A Delsarte–Yudin test of an eigenspace embedding of the affine polar graph VO⁺(4, 3) as a ground state of exp(−2r²) on S³¹

N = 81 classical particles lie on the unit sphere in ℝ³², and r is the chord between two. The energy E sums exp(−2r²) over all 3240 pairs, and E₀ is its minimum. The candidate is the vertices of the affine polar graph VO⁺(4, 3), which is distance-regular with intersection array {32, 18; 1, 12}, projected on the eigenspace 5 of its adjacency matrix and normalized.

Bounds are rounded outwards (lower ones down, upper ones up). Unlike other decimals, differences from a bound (also as percentages) use its printed value.

A vertex has 32, 48 others at graph distances 1, 2. The eigenvalue equation for the inner products t_i at distance i reads 32t₁ = 5, 1 + 13t₁ + 18t₂ = 5t₁, so they are 5/32, −1/8. Their squares sum to 81/32 over all vertices, which confirms the dimension 81/(81/32) = 32.

With t = x·y = 1 − r²/2, a pair has f(t) = exp(4t − 4). The zonal polynomials of S³¹ are P₁ = t, P₂ = (32t² − 1)/31, P₃ = (34t³ − 3t)/31, P₄ = (408t⁴ − 68t² + 1)/341, … Decimals are calculated from unrounded values, and then rounded.
t | partners n | f | P₂ | P₃ | P₄
−1/8 | 48 | 0.011109 | −1/62 | 79/7936 | 19/174592
5/32 | 32 | 0.0342181 | −7/992 | −5555/507904 | −1763/1441792
So E/N = ½ Σ n f = 0.814106. The candidate's structure factors S_k = 1 + Σ n P_k are S₁ = 0, S₂ = 0, S₃ = 17901/15872, S₄ = 0.96609, so it's a 2-design. Any configuration's S_k are sums of squares, and for h = Σ c_k P_k,
2E/N = 81c₀ − h(1) + Σ n (f − h) + Σ_(k≥1) c_k S_k.
A bound needs h ≤ f and c₁, c₂, … ≥ 0.

Interpolating f at its own −1/8, −1/8, 5/32, 5/32 gives Newton coefficients 0.011109, 0.044436, 0.13415, 0.214622, and h = 0.0230566 + 0.0918806 P₁ + 0.14945 P₂ + 0.195685 P₃. It proves E₀/N ≥ 0.7037, and misses the candidate by (c₃S₃)/2 ≈ 0.110.

In an ideal 3-design, the 80 partners would have Σt = −1, Σt² = 49/32, Σt³ = −1. Gauss quadrature puts them at the roots of 1536t² + 992t − 17, that is at −0.6625, 0.0167, with weights 3.44, 76.56. Let h touch f nearby. The divided differences of f at −2/3, −2/3, 0, 0 are
order 0: 0.00127263, 0.00127263, 0.0183156, 0.0183156
order 1: 0.00509054, 0.0255645, 0.0732626
order 2: 0.030711, 0.0715471
order 3: 0.0612542
Newton's products expand as
t + 2/3 = 2/3 + P₁
(t + 2/3)² = 137/288 + (4/3) P₁ + (31/32) P₂
(t + 2/3)²t = 1/24 + (163/306) P₁ + (31/24) P₂ + (31/34) P₃
So h = 0.0218276 + 0.0786673 P₁ + 0.108871 P₂ + 0.0558494 P₃. The slack f − h = (t + 2/3)²t² f⁽⁴⁾(ξ)/24 is nonnegative, like every derivative of f. Hence E₀/N ≥ (81c₀ − h(1))/2 ≈ (81 × 0.0218276 − 0.26522)/2, and
0.7514 ≤ E₀/N ≤ 0.8142.

These bounds differ by 0.0628, which is 50% of the 0.125 saved over random positions. Of the slack, 12.1% comes from t = −1/8, 37.7% from t = 5/32 and 50.2% from S₃. The candidate is not a ground state: numerical descent reaches a verified E/N ≤ 0.7623, which is below the candidate's E/N by 0.0518, or 82% of the gap. So 0.7514 ≤ E₀/N ≤ 0.7623.

Lower degrees give 0.69 (degree 1, contacts at −0.013) and 0.738 (degree 2, contacts at −1, 0.007).